Vibrational levels v = 0 to 5 of ³⁵Cl¹⁶O

The ²Π state of ³⁵Cl¹⁶O, not rotating and with electron spin ignored, is modelled in cm⁻¹ on the whole line by

H = −6.144 d²/dx² + V, V = 28830y² − 400y³ + 1300y⁴ − 800y⁵, y = 1 − e⁻ˣ < 1.

Here x = 2(r − 1.583) for a bond length r in Å, and the reduced mass 10.975 u gives the kinetic coefficient K = 6.144. V was fitted to CCSD(T)/def2-TZVPP energies from 1.37 to 1.93 Å (rms error 1 cm⁻¹ about its unrounded minimum) and made to keep a single well outside that range; the rounded numbers define H.

Enclose the eigenvalues E₀ < … < E₅. Could a single Morse curve have these 6 levels? All claims are about this model, not about experiment.

Bounds, including derived ones and any figure marked "at least", are rounded outwards (lower ones down, upper ones up). Unless stated otherwise, widths and differences come from the printed numbers.

A lower bound on E₅ from a trial function needs one on E₆ first. The Morse curve M = 28900(y − 0.0004)² − 3 lies under V, since V − M ≈ 2.995 + 23.12y − 70y² − 400y³ + 1300y⁴ − 800y⁵ is never negative for y ≤ 1 (Sturm's theorem). Its levels, 842.4241(v + ½) − 6.144(v + ½)² − 3, are lower bounds by the min–max principle: E₀ ≥ 416.6, E₁ ≥ 1246.8, E₂ ≥ 2064.6, E₃ ≥ 2870.2, E₄ ≥ 3663.4, E₅ ≥ 4444.4 and E₆ ≥ 5213.1.

As trial functions take φ_v = exp(−(68.15 − v)x − 68.7e⁻ˣ) L_v^(136.3 − 2v)(137.4e⁻ˣ), with L a Laguerre polynomial. They are the eigenfunctions of a Morse curve close to 28998(y − 0.000728)², and their mean energies ε and variances σ² are rational. Kato's inequalities, ε − σ²/(β − ε) ≤ E_v ≤ ε + σ²/(ε − α) for E_(v−1) ≤ α < ε < β ≤ E_(v+1), pass each level's best bound so far to its neighbour. Going down, the first step is 4451.2462 − 91.966/(5213.1 − 4451.2462) for E₅. Going up from E₀ ≤ 419.530, the first step is 1249.5204 + 17.93/829.9904 for E₁.

v | ε | σ² | lower | upper
0 | 419.5292 | 9.297 | 419.517 | 419.530
1 | 1249.5204 | 17.93 | 1249.498 | 1249.542
2 | 2067.7290 | 19.68 | 2067.704 | 2067.754
3 | 2874.1129 | 24.13 | 2874.082 | 2874.143
4 | 3668.6317 | 43.50 | 3668.576 | 3668.687
5 | 4451.2462 | 91.966 | 4451.125 | 4451.364

Lehmann's method uses all functions at once: if (H − λ)(H − 5213.1) is negative on a j-dimensional space, at least j levels lie between λ and 5213.1, and as at most 6 lie below that, E_(6−j) > λ. Take exp(−(63.15 + k)x − 68.7e⁻ˣ) for k = 0, …, N − 1, which span φ₀ to φ₅ at N = 6. With Ritz values from above, the widths, in parts per million of the fundamental (830.0 cm⁻¹), are as follows. The first row is the table above, and the others are taken before rounding. Only the first row's time includes optimizing the exponents.

functions | E₀ | E₁ | E₂ | E₃ | E₄ | E₅ | time
one each | 16 | 53 | 60 | 73 | 130 | 290 | 500 ms
N = 6 | 0.010 | 0.26 | 2.3 | 8.9 | 28 | 130 | 7 ms
N = 10 | <0.001 | <0.001 | <0.001 | <0.001 | 0.0019 | 0.014 | 10 ms
N = 14 | <0.001 | <0.001 | <0.001 | <0.001 | <0.001 | <0.001 | 20 ms

Combining the same 6 functions divides the width by 1600 for E₀, and by 2.2 for E₅. For v = 2, ε is provably below E_v (by 0.0017), so the mean alone would have been a false upper bound. The best of these enclosures for ³⁵Cl¹⁶O, rounded outwards, are:

v | E_v | E_v − 2E_(v−1) + E_(v−2)
0 | [419.51967, 419.51968] | –
1 | [1249.51879, 1249.51880] | –
2 | [2067.73074, 2067.73075] | [−11.78719, −11.78715]
3 | [2874.11125, 2874.11126] | [−11.83146, −11.83142]
4 | [3668.61800, 3668.61801] | [−11.87378, −11.87374]
5 | [4451.21050, 4451.21051] | [−11.91427, −11.91423]

A Morse spectrum has equal second differences, so these levels are not one. Extrapolating it from the lowest three gives 10E₂ − 15E₁ + 6E₀ for v = 5. That lies in [4451.64342, 4451.64373], and is too high by at least 0.43 cm⁻¹.

Gaps and ratios use the printed bounds unless stated. Intermediate decimals and uncertified values are each rounded from full precision.